A relativistic kinetic energy with a linear-plus-cubic potential in three dimensions

(a) A particle in three dimensions has H = √(p² + M²) + V with M = 0 and V = 2r³ + 9r (ħ = c = 1). Enclose its lowest energy E₀.
(b) As in (a), with M = 1.
(c) As in (a), with M = 2.

Bounds are rounded outwards (lower ones down, upper ones up), and Kato's constant is rounded down. Gaps and percentages come from the rounded numbers as printed.

(a) As e^(−t|p|) preserves positivity, Barta's |p| ≥ (|p|φ)/φ holds for φ > 0. On the Poisson kernel b(b² + r²)^(−2), and on its integral over b, |p| acts as −∂/∂b.

Kato's inequality has the constant 2/π > 5/8 here, so |p| ≥ (5/8)/r. With U = V + (5/8)/r,
  r(U − 19/4) = 2r⁴ + 9r² − 19r/4 + 5/8 = (r − 1/4)²(2r² + r + 71/8) + (1/2)(r − 3/8)² ≥ 0
so E₀ ≥ 19/4 = 4.75.

φ = (1/9 + r²)^(−1) gives |p| ≥ (2/3)/(1/9 + r²). With U = V + (2/3)/(1/9 + r²),
  (9r² + 1)(U − 6) = 18r⁵ + 83r³ − 54r² + 9r = 81r(r − 1/3)² + 18r⁵ + 2r³ ≥ 0
so E₀ ≥ 6.

Upper bound. The state ψ = e^(−a²r²/2) has ⟨H⟩ = 2a/√π + 8/(√π·a³) + 18/(√π·a). That is least near a = 3.19, and a = 3 gives E₀ ≤ 6/√π + 8/(27√π) + 6/√π = 332/(27√π) < 6.94.

So 6.00 ≤ E₀ ≤ 6.94, a gap of 14% of the height above M + min V (6.87). Numerically (uncertified) E₀ ≈ 6.866. On the same scale the lower bounds 4.75 and 6.00 miss it by 31% and 13%, and the upper by 1.1%.

(b) By Cauchy–Schwarz, √(p² + M²) ≥ k|p| + M√(1 − k²) for 0 ≤ k ≤ 1.

Kato's inequality has the constant 2/π > 5/8 here, so |p| ≥ (5/8)/r. With k = 12/13 and U = V + (12/13)((5/8)/r),
  r(U − 9/2) = 2r⁴ + 9r² − 9r/2 + 15/26 = (351/40)(r − 10/39)² + 2r⁴ + 9r²/40 ≥ 0
so E₀ ≥ 9/2 + 5/13 = 127/26 > 4.88.

φ = (9/100 + r²)^(−1) gives |p| ≥ (3/5)/(9/100 + r²). With k = 24/25 and U = V + (24/25)((3/5)/(9/100 + r²)),
  (100r² + 9)(U − 59/10) = 200r⁵ + 918r³ − 590r² + 81r + 9/2 = (r − 1/3)²(200r³ + 400r²/3 + 972r + 81/2) + 38r³/3 + 145r²/54 ≥ 0
so E₀ ≥ 59/10 + 7/25 = 309/50 = 6.18.

Upper bound. The state ψ = e^(−a²r²/2) has ⟨H⟩ ≤ √(3a²/2 + 1) + 8/(√π·a³) + 18/(√π·a), by concavity of the root. That is least near a = 3.12, and a = 3 gives E₀ ≤ √58/2 + 8/(27√π) + 6/√π < 7.37.

So 6.18 ≤ E₀ ≤ 7.37, a gap of 20% of the height above M + min V (6.04). Numerically (uncertified) E₀ ≈ 7.036. On the same scale the lower bounds 4.88 and 6.18 miss it by 36% and 14%, and the upper by 5.5%.

(c) Kato's inequality has the constant 2/π > 5/8 here, so |p| ≥ (5/8)/r. With k = 4/5 and U = V + (4/5)((5/8)/r),
  r(U − 21/5) = 2r⁴ + 9r² − 21r/5 + 1/2 = (441/50)(r − 5/21)² + 2r⁴ + 9r²/50 ≥ 0
so E₀ ≥ 21/5 + 6/5 = 27/5 = 5.4.

φ = (1/16 + r²)^(−1) gives |p| ≥ (1/2)/(1/16 + r²). With k = 4/5 and U = V + (4/5)((1/2)/(1/16 + r²)),
  (16r² + 1)(U − 85/16) = 32r⁵ + 146r³ − 85r² + 9r + 87/80 = r(r − 1/3)²(32r² + 64r/3 + 470/3) + (461/27)(r − 1/4)² + 7r/54 + 11/540 ≥ 0
so E₀ ≥ 85/16 + 6/5 = 521/80 > 6.51.

φ = (49/256 + r²)^(−2) gives |p| ≥ (21/16 − 16r²/7)/(49/256 + r²). With k = 12/13 and U = V + (12/13)((21/16 − 16r²/7)/(49/256 + r²)),
  (256r² + 49)(U − 31/5) = 512r⁵ + 2402r³ − 967936r²/455 + 441r + 413/65 = r(r − 5/12)²(512r² + 1280r/3 + 8006/3) + (276203/12285)(r − 1/2)² + 16979r/98280 + 7205/9828 ≥ 0
so E₀ ≥ 31/5 + 10/13 = 453/65 > 6.96.

Upper bound. The state ψ = e^(−a²r²/2) has ⟨H⟩ ≤ √(3a²/2 + 4) + 8/(√π·a³) + 18/(√π·a), by concavity of the root. That is least near a = 3.24, and a = 3 gives E₀ ≤ √70/2 + 8/(27√π) + 6/√π < 7.74.

So 6.96 ≤ E₀ ≤ 7.74, a gap of 14% of the height above M + min V (5.46). Numerically (uncertified) E₀ ≈ 7.459. On the same scale the lower bounds 5.40, 6.51 and 6.96 miss it by 38%, 17% and 9.1%, and the upper by 5.1%.